# A lower bound from separate bonds, with squares for the couplings between them: two C–O π bonds and one lone pair of pyruvic acid with its O3–C2–C4–O5 dihedral at 90°

Pyruvic acid (C₃H₄O₃, SMILES CC(=O)C(=O)O, with its heavy atoms numbered from the left), turned about its C2–C4 bond so that the dihedral O3–C2–C4–O5 is 90° (from 143°). Bond lengths in Å: C2–O3, C4–O5 1.20. We keep 6 electrons in 5 atom-centred combinations of RHF/6-31G orbitals, and freeze the other 40. They are 1 = p(C2), 2 = p(O3), 3 = p(C4), 4 = p(O5), 5 = p(O6). Only the Coulomb integrals (pp|qq) are kept, and the mean field of the others is included in h. Off-diagonal elements of h that are smaller than 20 millihartree are dropped.

H = Σ h_pq E_pq + ½ Σ (pq|rs) (E_pq E_rs − δ_qr E_ps), where E_pq = a†_p↑ a_q↑ + a†_p↓ a_q↓. It is defined by these rounded integrals, in units of 5 millihartree, with h_pq = h_qp and (pq|rs) = (qp|rs) = (rs|pq). Any others are zero.
h11 = −336, h22 = −356, h33 = −400, h44 = −392, h55 = −443, h12 = −37, h34 = −36, h35 = −28, h45 = 4
(11|11) = 130, (11|22) = 74, (11|33) = 60, (11|44) = 42, (11|55) = 43, (22|22) = 162, (22|33) = 43, (22|44) = 33, (22|55) = 34, (33|33) = 133, (33|44) = 75, (33|55) = 70, (44|44) = 163, (44|55) = 45, (55|55) = 159

Proved bounds are rounded outwards, the gaps between them come from the printed numbers, and a number after “at most” is rounded up. Means, estimates and other approximate numbers below are rounded one at a time, so a list of them can miss its exact total in the last digit, and one that shows as zero may just be small. The bounds and gains that are used to compare choices come from unrounded coefficients, so a proof with rounded ones can differ from them. Choices that are combined are tuned again together, so their gains do not simply add.

The aim is to bound the lowest energy E of 6 electrons from below, while solving nothing larger than two orbitals. Write E12 for E_pq with p = 1 and q = 2, n1 = E11, T12 = E12 + E21, d1 = n1 (n1 − 1)/2 for double occupation, and |X|² = X†X.

## Choosing the fragments

Keep together pairs of orbitals that form bonds in the Hartree–Fock state, and give each fragment the number of electrons that it has there, rounded:
A: orbitals 1 and 2, joined by h12 = −37, with two electrons
B: orbitals 3 and 4, joined by h34 = −36, with two electrons
C: orbital 5, with two electrons
Solving each bond in the mean field of the rest gives occupations near m = (0.8, 1.2, 0.7, 1.3, 2). The potential that these put on each orbital from the other fragments is (182.6, 141, 239.6, 163.2, 182.7). Measure each fragment's excess of electrons Q, and each bond's dipole D, from them:
QA = n1 + n2 − 2, QB = n3 + n4 − 2, QC = n5 − 2
DA = (n1 − n2)/2 + 0.2, DB = (n3 − n4)/2 + 0.3

Then, with the mean field's double counting as the constant,
H = −530.28 + HA + HB + HC + W − 28 T35 + 4 T45
HA = −153.4 n1 − 215 n2 + 130 d1 + 162 d2 + 74 n1 n2 − 37 T12
HB = −160.4 n3 − 228.8 n4 + 133 d3 + 163 d4 + 75 n3 n4 − 36 T34
HC = −260.3 n5 + 159 d5
W = 44.5 QA QB + 38.5 QA QC + 14 QA DB + 57.5 QB QC + 13 QB DA + 9 QC DA + 25 QC DB + 8 DA DB

## A trial state

Each bond's lowest singlet comes from a 3 × 3 matrix. With the electrons created in the order of their orbitals, up before down, the fragments' states are close to
φA = 22|20⟩ + 50|↑↓⟩ − 50|↓↑⟩ + 48|02⟩, with ⟨HA⟩ ≈ −345.79 and ⟨DA²⟩ ≈ 0.30
φB = 20|20⟩ + 49|↑↓⟩ − 49|↓↑⟩ + 50|02⟩, with ⟨HB⟩ ≈ −365.40 and ⟨DB²⟩ ≈ 0.30
φC = |2⟩, with ⟨HC⟩ ≈ −361.60
From the unrounded means, their product Φ has an energy of about −1603.08. Mixing in a little of what the couplings do to it, in amounts that are tuned numerically with the whole of H, gives
ψ = (1 + 0.26 E35 − 0.09 E45) Φ
and summing exactly over its determinants shows that E ≤ −1616.16.

## A first bound

Each T lies between −2 and 2, so the hops between fragments contribute at least −64. W has only cross terms, and since 2xy ≥ −x² − y², it becomes a sum of squares once enough of each Q² and D² is added. What is added is subtracted from that fragment's Hamiltonian. The amounts are tuned numerically. A Q² costs nothing so long as the fragment still prefers its own number of electrons, but a D² costs its mean value, so the tuning keeps those small.

Completing squares exactly, with the last Q eliminated, confirms that
W + 64.1 QA² + 67.3 QB² + 56.7 QC² + 4.9 DA² + 6.8 DB² ≥ 0.
Subtract from each fragment's Hamiltonian all the terms that were added for it to complete squares, and also μQ, with μ = −43, which changes nothing as the Q add up to zero. Its lowest levels with each number of electrons, rounded down, are then these.

| fragment | 0 | 1 | 2 | 3 | 4 |
| --- | --- | --- | --- | --- | --- |
| A | −342.60 | −340.25 | −347.30 | −320.62 | −319.40 |
| B | −355.82 | −355.49 | −367.49 | −352.30 | −366.22 |
| C | −312.80 | −360.00 | −361.60 | none | none |

Adding the lowest of each gives E ≥ −530.28 − 64 − 347.3 − 367.49 − 361.6 = −1670.67.

The lower bound is at most 54.51 below the upper bound. Evaluating each nonnegative part in ψ shows where that slack lies.

| part | slack |
| --- | --- |
| the bound on the hops | 41.60 |
| the quadratic form | 10.73 |
| fragment A, above its lowest level | 0.01 |
| fragment B, above its lowest level | 1.98 |
| fragment C, above its lowest level | 0.19 |

## What to improve

The couplings lower the energy from Φ to ψ by only about 13.08, as they act at second order, while this bound pays for them at first order. The cure is to use squares whose large part gives zero on Φ.

For the hops, it may help to use each bond's bonding and antibonding orbitals, which are nearly full and nearly empty unless the bond is stretched. Name them after the bond, with a star for antibonding. Before normalizing, simple ones are
A = (3, 4) and A* = (4, −3) on orbitals 1 and 2, with ⟨nA*⟩ ≈ 0.07 in φA
B = (3, 4) and B* = (4, −3) on orbitals 3 and 4, with ⟨nB*⟩ ≈ 0.07 in φB
Between the normalized orbitals, the hops are
−13.6 T(B, 5) − 24.8 T(B*, 5)

With the best coefficients, better squares would gain this much (computed, not proved).

| better squares for | gain |
| --- | --- |
| the hops as they stand | 44.56 |
| the hops in terms of bonding and antibonding orbitals | 42.52 |
| the dipoles | 3.03 |

Combined with the dipoles, the two ways of treating the hops would gain about 51.60 and 49.21 in all, when tuned together. Treat the hops as they stand and the dipoles.

Besides rounding, two things can make a proof fall short: its tuning leaves safety margins, and it doesn't split a coupling between two fragments if either unrounded part would be under a fifth of it.

## Squares for the charge transfer

Let [Q > 0] and [Q < 0] project on too many and too few electrons in the fragment of orbital p. Removing an electron from p either starts from Q > 0 or ends at Q < 0, so, summing over spin,
|α a_p [Q > 0] + τ a_q|²/α + |α′ a_p† [Q < 0] − τ a_q†|²/α′ = τ T_pq + α n_p [Q > 0] + (τ²/α) n_q + α′ (2 − n_p) [Q < 0] + (τ²/α′)(2 − n_q).
The terms with α and α′ act only on ionized fragments, whose levels have room to come down. A hop's coefficient can be split into a part τ for each of its ends, to use the room in both fragments. With tuned values, and rounding up,
−28 T35 + 75.2(2 − n5) [QC < 0] + 10.43(2 − n3) ≥ 0
4 T45 + 7.3(2 − n5) [QC < 0] + 2.2(2 − n4) ≥ 0

## Squares for the dispersion

Give half of each product of two dipoles to each of its bonds. The terms of W with a dipole are then Σ D V, where the fields are
VA = 13 QB + 9 QC + 4 DB
VB = 14 QA + 25 QC + 4 DA
D doesn't vanish on a bond's state φ, but the anti-Hermitian current E_pq − E_qp excites φ in nearly the same way. So R = D + y (E_pq − E_qp) nearly annihilates it, when y minimizes the length of Rφ:
RA = DA − 0.33(E12 − E21), with ⟨|RA|²⟩ ≈ 0.010 in φA
RB = DB − 0.33(E34 − E43), with ⟨|RB|²⟩ ≈ 0.012 in φB
The current drops out of the cross term of the square w |R + V/2w|² = w |R|² + D V + V²/4w, because it commutes with V. That replaces D V by −V²/4w, a polarization energy, and subtracts w |R|² from the bond's Hamiltonian. So w can grow until that brings one of the bond's other levels down to φ. Tuning all the coefficients together gives w = 17 for A and w = 40.1 for B. What is left of W is its terms with two Q, which we call W′.

## The improved bound

Completing squares exactly, with the last Q eliminated, confirms that
W′ − VA²/68 − VB²/160.4 + 15.5 QA² + 36.2 QB² + 26.7 QC² + 0.6 DA² + 0.5 DB² ≥ 0.
Subtract from each fragment's Hamiltonian all the terms that were added for it to complete squares, and also μQ, with μ = 9, which changes nothing as the Q add up to zero. Its lowest levels with each number of electrons, rounded down, are then these.

| fragment | 0 | 1 | 2 | 3 | 4 |
| --- | --- | --- | --- | --- | --- |
| A | −44.71 | −239.25 | −346.17 | −323.42 | −229.51 |
| B | −155.72 | −293.58 | −381.33 | −380.84 | −348.86 |
| C | −253.80 | −360.50 | −361.60 | none | none |

Adding the lowest of each gives E ≥ −530.28 − 346.17 − 381.33 − 361.6 = −1619.38.

The lower bound is at most 3.22 below the upper bound. Evaluating each nonnegative part in ψ shows where that slack lies.

| part | slack |
| --- | --- |
| the squares for T35 | 0.99 |
| the squares for T45 | 0.28 |
| the square with RA | 0.26 |
| the square with RB | 0.63 |
| the quadratic form | 0.36 |
| fragment A, above its lowest level | 0.03 |
| fragment B, above its lowest level | 0.54 |
| fragment C, above its lowest level | 0.13 |

## Result

So −1619.38 ≤ E ≤ −1616.16 is proved for this Hamiltonian. The window is 3.22 wide (about 16 millihartree). Diagonalizing in floating point gives E ≈ −1616.86, which isn't part of the proof.

# The same method for two C–O π bonds and one lone pair of pyruvic acid with its O3–C2–C4–O5 dihedral at 30°

Pyruvic acid (C₃H₄O₃, SMILES CC(=O)C(=O)O, with its heavy atoms numbered from the left), turned about its C2–C4 bond so that the dihedral O3–C2–C4–O5 is 30° (from 143°). Bond lengths in Å: C2–O3, C4–O5 1.20. We keep 6 electrons in 5 atom-centred combinations of RHF/6-31G orbitals, and freeze the other 40. They are 1 = p(C2), 2 = p(O3), 3 = p(C4), 4 = p(O5), 5 = p(O6). Only the Coulomb integrals (pp|qq) are kept, and the mean field of the others is included in h. Off-diagonal elements of h that are smaller than 20 millihartree are dropped.

H = Σ h_pq E_pq + ½ Σ (pq|rs) (E_pq E_rs − δ_qr E_ps), where E_pq = a†_p↑ a_q↑ + a†_p↓ a_q↓. It is defined by these rounded integrals, in units of 5 millihartree, with h_pq = h_qp and (pq|rs) = (qp|rs) = (rs|pq). Any others are zero.
h11 = −336, h22 = −352, h33 = −403, h44 = −394, h55 = −440, h12 = −37, h13 = −19, h34 = −35, h35 = −28, h45 = 4
(11|11) = 130, (11|22) = 74, (11|33) = 61, (11|44) = 42, (11|55) = 42, (22|22) = 163, (22|33) = 42, (22|44) = 36, (22|55) = 30, (33|33) = 133, (33|44) = 75, (33|55) = 70, (44|44) = 163, (44|55) = 45, (55|55) = 159

The aim is to bound the lowest energy E of 6 electrons from below, while solving nothing larger than two orbitals.

## Choosing the fragments

Keep together pairs of orbitals that form bonds in the Hartree–Fock state, and give each fragment the number of electrons that it has there, rounded:
A: orbitals 1 and 2, joined by h12 = −37, with two electrons
B: orbitals 3 and 4, joined by h34 = −35, with two electrons
C: orbital 5, with two electrons
Solving each bond in the mean field of the rest gives occupations near m = (0.8, 1.2, 0.8, 1.2, 2). The potential that these put on each orbital from the other fragments is (183.2, 136.8, 239.2, 166.8, 179.6). Measure each fragment's excess of electrons Q, and each bond's dipole D, from them:
QA = n1 + n2 − 2, QB = n3 + n4 − 2, QC = n5 − 2
DA = (n1 − n2)/2 + 0.2, DB = (n3 − n4)/2 + 0.2

Then, with the mean field's double counting as the constant,
H = −530.72 + HA + HB + HC + W − 19 T13 − 28 T35 + 4 T45
HA = −152.8 n1 − 215.2 n2 + 130 d1 + 163 d2 + 74 n1 n2 − 37 T12
HB = −163.8 n3 − 227.2 n4 + 133 d3 + 163 d4 + 75 n3 n4 − 35 T34
HC = −260.4 n5 + 159 d5
W = 45.25 QA QB + 36 QA QC + 12.5 QA DB + 57.5 QB QC + 12.5 QB DA + 12 QC DA + 25 QC DB + 13 DA DB

## A trial state

Each bond's lowest singlet comes from a 3 × 3 matrix. With the electrons created in the order of their orbitals, up before down, the fragments' states are close to
φA = 22|20⟩ + 50|↑↓⟩ − 50|↓↑⟩ + 47|02⟩, with ⟨HA⟩ ≈ −345.28 and ⟨DA²⟩ ≈ 0.30
φB = 21|20⟩ + 50|↑↓⟩ − 50|↓↑⟩ + 48|02⟩, with ⟨HB⟩ ≈ −364.13 and ⟨DB²⟩ ≈ 0.30
φC = |2⟩, with ⟨HC⟩ ≈ −361.80
From the unrounded means, their product Φ has an energy of about −1601.92. Mixing in a little of what the couplings do to it, in amounts that are tuned numerically with the whole of H, gives
ψ = (1 − 0.06 DA DB + 0.09 E13 + 0.01 E14 − 0.04 E23 + 0.1 E31 + 0.02 E32 + 0.26 E35 − 0.05 E41 − 0.08 E45) Φ
and summing exactly over its determinants shows that E ≤ −1617.17.

## A first bound

Each T lies between −2 and 2, so the hops between fragments contribute at least −102.

Completing squares exactly, with the last Q eliminated, confirms that
W + 62.8 QA² + 67.6 QB² + 54.2 QC² + 7.1 DA² + 9 DB² ≥ 0.
Subtract from each fragment's Hamiltonian all the terms that were added for it to complete squares, and also μQ, with μ = −46, which changes nothing as the Q add up to zero. Its lowest levels with each number of electrons, rounded down, are then these.

| fragment | 0 | 1 | 2 | 3 | 4 |
| --- | --- | --- | --- | --- | --- |
| A | −343.49 | −342.36 | −347.48 | −315.68 | −306.49 |
| B | −362.76 | −357.75 | −366.88 | −350.75 | −364.76 |
| C | −308.80 | −360.60 | −361.80 | none | none |

Adding the lowest of each gives E ≥ −530.72 − 102 − 347.48 − 366.88 − 361.8 = −1708.88.

The lower bound is at most 91.71 below the upper bound.

| part | slack |
| --- | --- |
| the bound on the hops | 76.14 |
| the quadratic form | 12.77 |
| fragment A, above its lowest level | 0.38 |
| fragment B, above its lowest level | 2.28 |
| fragment C, above its lowest level | 0.13 |
| rounding of the total and of the rows above | 0.01 |

## What to improve

The couplings lower the energy from Φ to ψ by only about 15.25, as they act at second order, while this bound pays for them at first order.

For the hops, it may help to use each bond's bonding and antibonding orbitals, which are nearly full and nearly empty unless the bond is stretched. Before normalizing, simple ones are
A = (3, 4) and A* = (4, −3) on orbitals 1 and 2, with ⟨nA*⟩ ≈ 0.08 in φA
B = (3, 4) and B* = (4, −3) on orbitals 3 and 4, with ⟨nB*⟩ ≈ 0.08 in φB
Between the normalized orbitals, the hops are
−6.84 T(A, B) − 9.12 T(A, B*) − 9.12 T(A*, B) − 12.16 T(A*, B*) − 13.6 T(B, 5) − 24.8 T(B*, 5)

With the best coefficients, better squares would gain this much (computed, not proved).

| better squares for | gain |
| --- | --- |
| the hops as they stand | 67.00 |
| the hops in terms of bonding and antibonding orbitals | 62.10 |
| the dipoles | 4.05 |

Combined with the dipoles, the two ways of treating the hops would gain about 74.33 and 67.20 in all, when tuned together. Treat the hops as they stand and the dipoles.

## Squares for the charge transfer

With tuned values, and rounding up,
−13 T13 + 26.5 n1 [QA > 0] + 6.38 n3 + 49.6(2 − n1) [QA < 0] + 3.41(2 − n3) ≥ 0
−6 T13 + 10.4 n3 [QB > 0] + 3.47 n1 + 36(2 − n3) [QB < 0] + (2 − n1) ≥ 0
−28 T35 + 60.9(2 − n5) [QC < 0] + 12.88(2 − n3) ≥ 0
4 T45 + 5.9(2 − n5) [QC < 0] + 2.72(2 − n4) ≥ 0

## Squares for the dispersion

The terms of W with a dipole are then Σ D V, where the fields are
VA = 12.5 QB + 12 QC + 6.5 DB
VB = 12.5 QA + 25 QC + 6.5 DA
D doesn't vanish on a bond's state φ, but the anti-Hermitian current E_pq − E_qp excites φ in nearly the same way. So R = D + y (E_pq − E_qp) nearly annihilates it, when y minimizes the length of Rφ:
RA = DA − 0.32(E12 − E21), with ⟨|RA|²⟩ ≈ 0.009 in φA
RB = DB − 0.32(E34 − E43), with ⟨|RB|²⟩ ≈ 0.012 in φB
Tuning all the coefficients together gives w = 26.3 for A and w = 35 for B.

## The improved bound

Completing squares exactly, with the last Q eliminated, confirms that
W′ − VA²/105.2 − VB²/140 + 12.9 QA² + 36.5 QB² + 27 QC² + 1.3 DA² + DB² ≥ 0.
Subtract from each fragment's Hamiltonian all the terms that were added for it to complete squares, and also μQ, with μ = −7, which changes nothing as the Q add up to zero. Its lowest levels with each number of electrons, rounded down, are then these.

| fragment | 0 | 1 | 2 | 3 | 4 |
| --- | --- | --- | --- | --- | --- |
| A | −167.91 | −349.18 | −349.85 | −348.63 | −245.65 |
| B | −271.46 | −390.61 | −392.80 | −391.78 | −353.00 |
| C | −255.60 | −361.20 | −361.80 | none | none |

Adding the lowest of each gives E ≥ −530.72 − 349.85 − 392.8 − 361.8 = −1635.17.

The lower bound is at most 18.00 below the upper bound.

| part | slack |
| --- | --- |
| the squares for T13 | 12.13 |
| the squares for T35 | 2.42 |
| the squares for T45 | 0.58 |
| the square with RA | 0.32 |
| the square with RB | 0.72 |
| the quadratic form | 0.66 |
| fragment A, above its lowest level | 0.12 |
| fragment B, above its lowest level | 0.99 |
| fragment C, above its lowest level | 0.07 |
| rounding of the total and of the rows above | −0.01 |

## Result

So −1635.17 ≤ E ≤ −1617.17 is proved for this Hamiltonian. The window is 18.00 wide (about 90 millihartree). Diagonalizing in floating point gives E ≈ −1618.51, which isn't part of the proof.

# The same method for 4 electrons in 5 orbitals of vinyllithium with its C2–H4 bond stretched to 2.40 Å

Vinyllithium (C₂H₃Li, SMILES [Li]C=C, with its heavy atoms numbered from the left), with its C2–H4 bond stretched from 1.09 to 2.40 Å. Bond lengths in Å: Li–C2 1.88. We keep 4 electrons in 5 atom-centred combinations of RHF/6-31G orbitals, and freeze the other 14. They are 1 = p(C2→H4), 2 = s(H4), 3 = sp(Li→C2), 4 = sp(C2→Li), 5 = pz(Li). Only the Coulomb integrals (pp|qq) and the larger exchange integrals (pq|pq) are kept, and the mean field of the others is included in h. Off-diagonal elements of h that are smaller than 20 millihartree are dropped.

H = Σ h_pq E_pq + ½ Σ (pq|rs) (E_pq E_rs − δ_qr E_ps), where E_pq = a†_p↑ a_q↑ + a†_p↓ a_q↓. It is defined by these rounded integrals, in millihartree, with h_pq = h_qp and (pq|rs) = (qp|rs) = (rs|pq). Any others are zero.
h11 = −1426, h22 = −1070, h33 = −764, h44 = −1673, h55 = −619, h12 = −91, h14 = −32, h23 = −59, h34 = −178
(11|11) = 599, (11|22) = 257, (11|33) = 250, (11|44) = 546, (11|55) = 190, (22|22) = 584, (22|33) = 163, (22|44) = 216, (22|55) = 122, (33|33) = 236, (33|44) = 279, (33|55) = 200, (44|44) = 707, (44|55) = 207, (55|55) = 213
(14|14) = 71, (35|35) = 28

The aim is to bound the lowest energy E of 4 electrons from below, while solving nothing larger than two orbitals.

An exchange integral K = (pq|pq) contributes −½ K n_p n_q − 2K S_p·S_q + K P_pq to H, where S_p is the spin in orbital p and P_pq = (E_pq² + E_qp²)/2 moves a pair. Between fragments, count its first term as part of the Coulomb repulsion.

## Choosing the fragments

Keep together pairs of orbitals that form bonds in the Hartree–Fock state, and give each fragment the number of electrons that it has there, rounded:
A: orbitals 1 and 2, joined by h12 = −91, with two electrons
B: orbitals 3 and 4, joined by h34 = −178, with two electrons
C: orbital 5, with no electrons
Solving each bond in the mean field of the rest gives occupations near m = (0.9, 1.1, 0.4, 1.6, 0). The potential that these put on each orbital from the other fragments is (916.8, 410.8, 404.3, 697.05, 710.8). Measure each fragment's excess of electrons Q, and each bond's dipole D, from them:
QA = n1 + n2 − 2, QB = n3 + n4 − 2, QC = n5
DA = (n1 − n2)/2 + 0.1, DB = (n3 − n4)/2 + 0.6

Then, with the mean field's double counting as the constant,
H = −1277 + HA + HB + HC + W − 32 T14 − 59 T23 − 142 S1·S4 + 71 P14 − 56 S3·S5 + 28 P35
HA = −509.2 n1 − 659.2 n2 + 599 d1 + 584 d2 + 257 n1 n2 − 91 T12
HB = −359.7 n3 − 975.95 n4 + 236 d3 + 707 d4 + 279 n3 n4 − 178 T34
HC = 91.8 n5 + 213 d5
W = 284.875 QA QB + 156 QA QC − 156.75 QA DB + 196.5 QB QC + 190.75 QB DA + 68 QC DA − 21 QC DB − 207.5 DA DB

## A trial state

Each bond's lowest singlet comes from a 3 × 3 matrix. With the electrons created in the order of their orbitals, up before down, the fragments' states are close to
φA = 16|20⟩ + 50|↑↓⟩ − 50|↓↑⟩ + 34|02⟩, with ⟨HA⟩ ≈ −1001.8 and ⟨DA²⟩ ≈ 0.20
φB = 10|20⟩ + 27|↑↓⟩ − 27|↓↑⟩ + 50|02⟩, with ⟨HB⟩ ≈ −1442.7 and ⟨DB²⟩ ≈ 0.29
φC = |0⟩, with ⟨HC⟩ ≈ 0.0
From the unrounded means, their product Φ has an energy of about −3721.4. Mixing in a little of what the couplings do to it, in amounts that are tuned numerically with the whole of H, gives
ψ = (1 + 0.16 DA DB + 0.06 E14 + 0.03 E24 + 0.03 E31 + 0.06 E32 − 0.03 E42) Φ
and summing exactly over its determinants shows that E ≤ −3729.2.

## A first bound

Each T lies between −2 and 2, so the hops between fragments contribute at least −182. Each P_pq − 2 S_p·S_q is at least −1, as its two parts act on different occupations, so the exchange contributes at least −99.

Completing squares exactly, with the last Q eliminated, confirms that
W + 230 QA² + 235 QB² + QC² + 210 DA² + 168 DB² ≥ 0.
Subtract from each fragment's Hamiltonian all the terms that were added for it to complete squares, and also μQ, with μ = −63, which changes nothing as the Q add up to zero. Its lowest levels with each number of electrons, rounded down, are then these.

| fragment | 0 | 1 | 2 | 3 | 4 |
| --- | --- | --- | --- | --- | --- |
| A | −1048.1 | −1037.7 | −1061.6 | −978.6 | −921.9 |
| B | −1126.5 | −1341.6 | −1501.2 | −1428.7 | −1486.8 |
| C | 0.0 | 153.8 | 518.6 | none | none |

Adding the lowest of each gives E ≥ −1277 − 182 − 99 − 1061.6 − 1501.2 = −4120.8.

The lower bound is at most 391.6 below the upper bound.

| part | slack |
| --- | --- |
| the bound on the hops | 172.8 |
| the bound on the exchange | 99.0 |
| the quadratic form | 89.7 |
| fragment A, above its lowest level | 18.3 |
| fragment B, above its lowest level | 11.7 |
| fragment C, above its lowest level | 0.0 |
| rounding of the total and of the rows above | 0.1 |

## What to improve

The couplings lower the energy from Φ to ψ by only about 7.8, as they act at second order, while this bound pays for them at first order.

For the hops, it may help to use each bond's bonding and antibonding orbitals, which are nearly full and nearly empty unless the bond is stretched. Before normalizing, simple ones are
A = (3, 4) and A* = (4, −3) on orbitals 1 and 2, with ⟨nA*⟩ ≈ 0.21 in φA
B = (1, 2) and B* = (2, −1) on orbitals 3 and 4, with ⟨nB*⟩ ≈ 0.01 in φB
Between the normalized orbitals, the hops are
−(428/√125) T(A, B) − (376/√125) T(A, B*) − (79/√125) T(A*, B) + (482/√125) T(A*, B*)

With the best coefficients, better squares would gain this much (computed, not proved).

| better squares for | gain |
| --- | --- |
| the hops as they stand | 37.4 |
| the hops in terms of bonding and antibonding orbitals | 110.2 |
| the exchange | 73.9 |
| the dipoles | 93.5 |

Combined with the exchange and the dipoles, the two ways of treating the hops would gain about 151.9 and 200.9 in all, when tuned together. Treat the hops in terms of bonding and antibonding orbitals, the exchange and the dipoles.

## Squares for the hops that Pauli's principle blocks

A hop τ T between two nearly full orbitals p and q can hardly act. Summing over spin, |α a_p† − τ a_q†|²/α = τ T_pq + α (2 − n_p) + (τ²/α)(2 − n_q), in which both new terms nearly vanish on Φ. Between two nearly empty orbitals, use |α a_p + τ a_q|²/α in the same way. With α tuned, and rounding up,
−(428/√125) T(A, B) + 27.5(2 − nA) + 53.3(2 − nB) ≥ 0
(482/√125) T(A*, B*) + 43.2 nA* + 43.1 nB* ≥ 0

Bond A doesn't fit that premise well: 2 − nA and nA* both have a mean of about 0.21 in Φ, so its terms don't nearly vanish, and its squares, though still valid, can leave more slack.

## Squares for the charge transfer

With tuned values, and rounding up,
−(193/√125) T(A, B*) + 22 nA [QA > 0] + 13.6 nB* + 17.2(2 − nA) [QA < 0] + 17.4(2 − nB*) ≥ 0
−(183/√125) T(A, B*) + 14.9 nB* [QB > 0] + 18 nA + 21(2 − nB*) [QB < 0] + 12.8(2 − nA) ≥ 0
−(79/√125) T(A*, B) + 14 nA* [QA > 0] + 3.6 nB + 7.1(2 − nA*) [QA < 0] + 7.1(2 − nB) ≥ 0

## Squares for the exchange

The spin S_p of one orbital in a bond turns the bond's singlet into its triplet. So does the anti-Hermitian spin current S_pq − S_qp, where S_pq = ½ a_p† σ a_q with σ the Pauli matrices. A combination Y of the two annihilates the singlet if, apart from its sign, the current's coefficient is the covalent amplitude divided by the sum of the ionic ones. Rounding that gives
Y3 = S3 − 0.45(S34 − S43)
Y4 = S4 + 0.45(S34 − S43)

The spin of a filled or empty orbital gives zero on Φ as it is, so there Y_p = S_p. For a spin S_r in another fragment, summing over components, |α Y_p + ½ τ S_r|²/α = τ S_p·S_r + α |Y_p|² + (τ²/4α) S_r², and α can grow until an excited level of p's fragment comes down to its ground state. With tuned values, and rounding up,
−142 S1·S4 + 62.9|Y4|² + 80.2 S1² ≥ 0
−56 S3·S5 + 4.4|Y3|² + 179 S5² ≥ 0

Removing a pair from orbital p, with b_p = a_p↓ a_p↑, either starts from Q > 0 in its fragment or ends at Q < −1. With brackets for the projectors on these, and e_p = 1 − n_p + d_p for an empty orbital, the squares |α b_p [Q > 0] + τ b_q|²/α + |α′ b_p† [Q < −1] + τ b_q†|²/α′ give, after rounding up,
54 P14 + 102 d1 [QA > 0] + 28.6 d4 + 36.8 e1 [QA < −1] + 79.4 e4 ≥ 0
17 P14 + 9.4 d4 [QB > 0] + 31 d1 + 182 e4 [QB < −1] + 1.6 e1 ≥ 0
28 P35 + 398 d5 [QC > 0] + 2 d3 ≥ 0

## Squares for the dispersion

The terms of W with a dipole are then Σ D V, where the fields are
VA = 190.75 QB + 68 QC − 103.75 DB
VB = −156.75 QA − 21 QC − 103.75 DA
D doesn't vanish on a bond's state φ, but the anti-Hermitian current E_pq − E_qp excites φ in nearly the same way. So R = D + y (E_pq − E_qp) nearly annihilates it, when y minimizes the length of Rφ:
RA = DA − 0.24(E12 − E21), with ⟨|RA|²⟩ ≈ 0.013 in φA
RB = DB − 0.36(E34 − E43), with ⟨|RB|²⟩ ≈ 0.005 in φB
Tuning all the coefficients together gives w = 245 for A and w = 134 for B.

## The improved bound

Completing squares exactly, with the last Q eliminated, confirms that
W′ − VA²/980 − VB²/536 + 195 QA² + 203 QB² + 39 QC² + 93 DA² + 39 DB² ≥ 0.
Subtract from each fragment's Hamiltonian all the terms that were added for it to complete squares, and also μQ, with μ = −86, which changes nothing as the Q add up to zero. Its lowest levels with each number of electrons, rounded down, are then these.

| fragment | 0 | 1 | 2 | 3 | 4 |
| --- | --- | --- | --- | --- | --- |
| A | −1123.0 | −1129.9 | −1133.1 | −1126.9 | −1064.6 |
| B | −1505.3 | −1514.5 | −1518.0 | −1513.8 | −1505.0 |
| C | 0.0 | 4.5 | 14.6 | none | none |

Adding the lowest of each gives E ≥ −1277 − 1133.1 − 1518 = −3928.1.

The lower bound is at most 198.9 below the upper bound.

| part | slack |
| --- | --- |
| the squares for T(A, B) | 5.9 |
| the squares for T(A, B*) | 61.9 |
| the squares for T(A*, B) | 6.8 |
| the squares for T(A*, B*) | 10.1 |
| the squares for S1·S4 | 46.9 |
| the squares for P14 | 21.3 |
| the squares for S3·S5 | 0.0 |
| the squares for P35 | 0.1 |
| the square with RA | 5.5 |
| the square with RB | 3.9 |
| the quadratic form | 23.4 |
| fragment A, above its lowest level | 11.0 |
| fragment B, above its lowest level | 2.1 |
| fragment C, above its lowest level | 0.0 |

## Result

So −3928.1 ≤ E ≤ −3729.2 is proved for this Hamiltonian. The window is 198.9 millihartree wide. Diagonalizing in floating point gives E ≈ −3732.9, which isn't part of the proof.